Closed-walk bounds for the Kitaev model on a 1/3-depleted square lattice, K = (1, 1, 1)

Spins 1/2, with their three Pauli matrices Γ, sit on an infinite square lattice with 1/3 of its sites removed. Its 2D cell has four sites (A1, A2, B, C), and A2(−1,1) is A2 shifted by (−1,1) cells. Each cell's five bonds form three symmetry classes:
class 1, K₁ = 1: A1–B, A2–B (making three-site paths)
class 2, K₂ = 1: A1–A2(−1,1) (making dimers)
class 3, K₃ = 1: A1–C, A2–C(0,−1) (making three-site paths)
A site uses a different Γ for each of its bonds in H = Σ K ΓᵢΓⱼ. Bound the ground-state energy per site, e, without assuming a flux sector.

Bounds are rounded outwards (lower ones down, upper ones up). Gaps come from the printed bounds.

Kitaev's mapping turns H into free Majorana fermions with conserved bond signs uᵢⱼ = −uⱼᵢ = ±1. For the best signs, e = −⟨|ε|⟩/2, averaged over the eigenvalues ε of Mᵢⱼ = iKuᵢⱼ. Row sums show |ε| ≤ 3. The moments μₙ = ⟨εⁿ⟩ count closed walks, and odd loops cancel against their reverses. Let w₁ be the mean product of iu around these loops, from −1 (π flux) to 1:
w₁: A1–B–A2–A1(1,−1)–C(1,−1)–A2(1,0)–B(1,0)–A1(1,0)–A2(0,1)–C, one decagon a cell
With ΣK² = 3 at A1, 2 at B and 2 at C,
  μ₂ = 5/2
  μ₄ = 21/2
  μ₆ = 101/2
  μ₈ = 517/2
  μ₁₀ = 2745/2 + 5w₁
  μ₁₂ = 14937/2 + 96w₁
  μ₁₄ = 82745/2 + 1162w₁

Cauchy–Schwarz gives e ≥ −√μ₂/2 ≥ −0.7906. An even polynomial that touches t = |ε| from above at 1 and 2 uses more:
  44 + 75t² − 12t⁴ + t⁶ − 108t = (t − 1)²(t − 2)²(11 + 6t + t²) ≥ 0.
Averaging gives 108⟨|ε|⟩ ≤ 156 for any flux. So e ≥ −13/18 > −0.7223.

For a trial sector, take u = 1 along each bond as listed. Then w₁ = 1, and this sector has μ₄ = 21/2 and μ₆ = 101/2. Hölder's inequality gives e ≤ −√(μ₂³/μ₄)/2 ≤ −0.6099, and polynomials under |ε| of degree 8, 12, 16, 20 and 60 give −0.6605, −0.6799, −0.6851, −0.6878 and −0.6931. An uncertified band sum is −0.6940.

Any even polynomial above |ε| on [0, 3] bounds e from below once every loop is given its worst flux. A linear program picks one of each degree, and Sturm's theorem checks it. The last two columns describe the uncertified optimum, and like the gap they use the loop relations.
degree | loop types | e ≥ | with loop relations | relative gap to −0.6931 | touches at t | w₁
2 | 0 | −0.7906 | −0.7906 | 14% | 1.6 | –
4 | 0 | −0.7544 | −0.7544 | 8.8% | 1.4, 3.0 | –
6 | 0 | −0.7171 | −0.7171 | 3.5% | 0.9, 2.2 | –
8 | 0 | −0.7124 | −0.7124 | 2.8% | 0.8, 2.1, 3.0 | –
10 | 1 | −0.7059 | −0.7059 | 1.8% | 0.7, 1.8, 2.4 | 1
12 | 1 | −0.7047 | −0.7047 | 1.7% | 0.6, 1.7, 2.3, 3.0 | 1
14 | 1 | −0.7015 | −0.7015 | 1.2% | 0.5, 1.3, 2.1, 2.5 | 1
16 | 3 | −0.7010 | −0.7007 | 1.1% | 0.5, 1.2, 2.0, 2.4, 3.0 | 1
18 | 4 | −0.6996 | −0.6988 | 0.82% | 0.4, 1.0, 1.8, 2.2, 2.5 | 1
20 | 5 | −0.6994 | −0.6984 | 0.76% | 0.4, 1.0, 1.8, 2.2, 2.5, 3.0 | 1
The 22 loop relations at degree 20 are the linear inequalities that follow when two loops' signs fix that of a third.

The best lower bound is the table's entry for degree 20 with loop relations, from a separate polynomial that isn't printed. So −0.6984 ≤ e ≤ −0.6931. The 0.0053 between the bounds is too wide for this energy argument to fix the sign of w₁.